Two qubits with XY exchange, and one mode with anisotropic coupling

With Pauli matrices X, Y, Z and an untruncated oscillator a, in units of a's quantum,
H = 0.25(Z₁ + Z₂) + X₁X₂ + Y₁Y₂ + a†a + [(X₂ − 0.5iY₂)a† + h.c.].
Bound the ground energy E from below, by sums of squares and by constraints on the ground state's moments.

Bounds are rounded outwards (lower ones down, upper ones up). Gaps and percentages come from the printed numbers, unless stated otherwise.

H is real and commutes with Z₁Z₂(−1)^(a†a). A Ritz state with up to 10 quanta gives E ≤ −2.52435067, which is S ≈ 0.524 below the uncoupled level at −2.000. Dropping the square A†A with A = X₂ − 0.5iY₂ + a leaves −1.25 + 0.25Z₁ − 0.75Z₂ + X₁X₂ + Y₁Y₂, so E ≥ −3.4861, a gap of 1.8 S.

Any other squares A†A may be dropped too, if what remains acts on the qubits alone. Letting A combine a, a† and qubit operators of the same symmetry gives −2.6824, closing 84% of that gap. Further terms in A, the best pair first, with the runners-up in brackets:
Z₁Z₂a and Z₁Z₂a†: −2.5483, 98% closed (in their place, the pair with Y₁Y₂a would reach about −2.5652 and that with Z₂a −2.5833).

Pruned and rounded, such a certificate is H = R + Σ Qᵢⱼvᵢ†vⱼ, with Q positive semidefinite and given by its lower triangle:
v = (X₁, iY₁, X₂, iY₂, Z₁X₂, iZ₁Y₂, a, a†, Z₁Z₂a, Z₁Z₂a†),
Q = [0.187; 0.088, 0.251; 0.028, −0.061, 0.365; −0.001, 0.016, −0.143, 0.06; 0.101, 0.28, 0.057, −0.037, 0.372; 0.292, 0.104, −0.221, 0.121, −0.018, 0.801; 0.086, −0.074, 0.337, −0.121, 0.007, −0.028, 0.372; −0.086, −0.074, 0.001, −0.003, −0.085, −0.127, −0.017, 0.046; 0.114, −0.121, −0.103, 0.074, −0.246, 0.492, 0.063, −0.02, 0.489; 0.114, 0.121, −0.004, 0.004, 0.136, 0.17, 0.02, −0.063, 0.017, 0.093].
Expanding reproduces H's terms with oscillators, for example:
X₂a: 0.337 + 0.001 + 0.492 + 0.17 = 1
iY₂a: 0.121 − 0.003 + 0.246 + 0.136 = 0.5
a†a: 0.372 + 0.046 + 0.489 + 0.093 = 1
X₁a: 0.086 − 0.086 = 0
iY₁a: 0.074 − 0.074 = 0
X₁Z₂a: −0.121 + 0.121 = 0
iY₁Z₂a: −0.114 + 0.114 = 0
Z₁X₂a: 0.074 + 0.004 + 0.007 − 0.085 = 0
iZ₁Y₂a: 0.103 − 0.004 + 0.028 − 0.127 = 0
a²: −0.017 + 0.017 = 0
What remains is R = −2.175 + 0.07Z₁ − 0.072Z₂ + 0.384(X₁X₂ + Y₁Y₂) − 0.39Z₁Z₂, whose lowest eigenvalue gives E ≥ −2.567. This short version closes 96% of the first gap.

Allowing every A that is linear in the oscillator is the same as minimizing ⟨H⟩ over moments of degree 2 with all ⟨A†A⟩ ≥ 0, and gives −2.5457. An eigenstate also has ⟨[H, O]⟩ = 0, which that optimum violates. Of the most violated cases, these four gain most, with shares from unrounded bounds:
[H, X₂a] = −1 − 0.5Z₂ − X₂a + 0.5iY₂a − 2iY₁Z₂a + Z₂a² − Z₂a†a has the mean 0.12. Imposed alone, it closes 29% of what is left.
[H, Z₁X₂a] = −Z₁ − 0.5Z₁Z₂ − 2iY₁a − Z₁X₂a + 0.5iZ₁Y₂a + Z₁Z₂a² − Z₁Z₂a†a has the mean −0.11. Imposed alone, it closes 25% of what is left.
[H, X₁a] = −X₁X₂ + 0.5iX₁Y₂ − X₁a + 0.5iY₁a − 2iZ₁Y₂a has the mean −0.070. Imposed alone, it closes 16% of what is left.
[H, iZ₁Y₂a] = −0.5Z₁ − Z₁Z₂ − 2X₁a + 0.5Z₁X₂a − iZ₁Y₂a − 2(Z₁Z₂a² + Z₁Z₂a†a) has the mean 0.12. Imposed alone, it closes 4.4% of what is left.
A ground state has ⟨O†[H, O]⟩ ≥ 0 as well, since O cannot lower its energy. One case limits the fourth moment:
O = a²: ⟨2X₂a†²a − iY₂a†²a + 2a†²a²⟩ ≤ 0.

In the table O runs over the products whose commutator fits the degree, and ⟨Oᵢ†[H, Oⱼ]⟩ is a positive matrix.
constraints | moments | lower bound | gap/S | time
degree 2: squares | 27 | −2.5457 | 0.041 | 10 ms
and [H, O] | 27 | −2.5323 | 0.015 | 20 ms
and O†[H, O] | 27 | −2.5314 | 0.013 | 50 ms
degree 4: squares alone | 65 | −2.5457 | 0.041 | 50 ms
and O†[H, O] for O = a² | 65 | −2.52522 | 0.0017 | 30 ms
and [H, O] | 65 | −2.52468 | 6.3e-4 | 40 ms
and O†[H, O] | 65 | −2.52435167* | 1.9e-6 | 0.2 s
*Proved, but the solver was too inaccurate to tell whether these constraints give more.
Squares of degree 4 alone gain nothing, as their quartic terms cannot cancel. The solver's residuals are bounded with the ground state's ‖aᵏψ‖ ≤ 1.5ᵏ, which follows from taking those powers for O. Maximizing ⟨H⟩ under the last row's constraints gives E ≤ −2.5243501 with no trial state.

With ⟨H⟩ held below the Ritz bound, the sixth row encloses these moments of the equal mixture of ground states:
moment | first row's optimum (uncertified) | proved
⟨Z₁⟩ | −0.276 | [−0.2674, −0.2670]
⟨Z₂⟩ | 0.013 | [0.0146, 0.0151]
⟨X₁X₂⟩ | −0.935 | [−0.9356, −0.9350]
⟨Y₁Y₂⟩ | −0.653 | [−0.684, −0.682]
⟨X₂a⟩ | −0.612 | [−0.536, −0.534]
⟨iY₂a⟩ | −0.110 | [−0.1172, −0.1166]
⟨a²⟩ | 0.557 | [0.475, 0.478]
⟨a†a⟩ | 0.442 | [0.343, 0.346]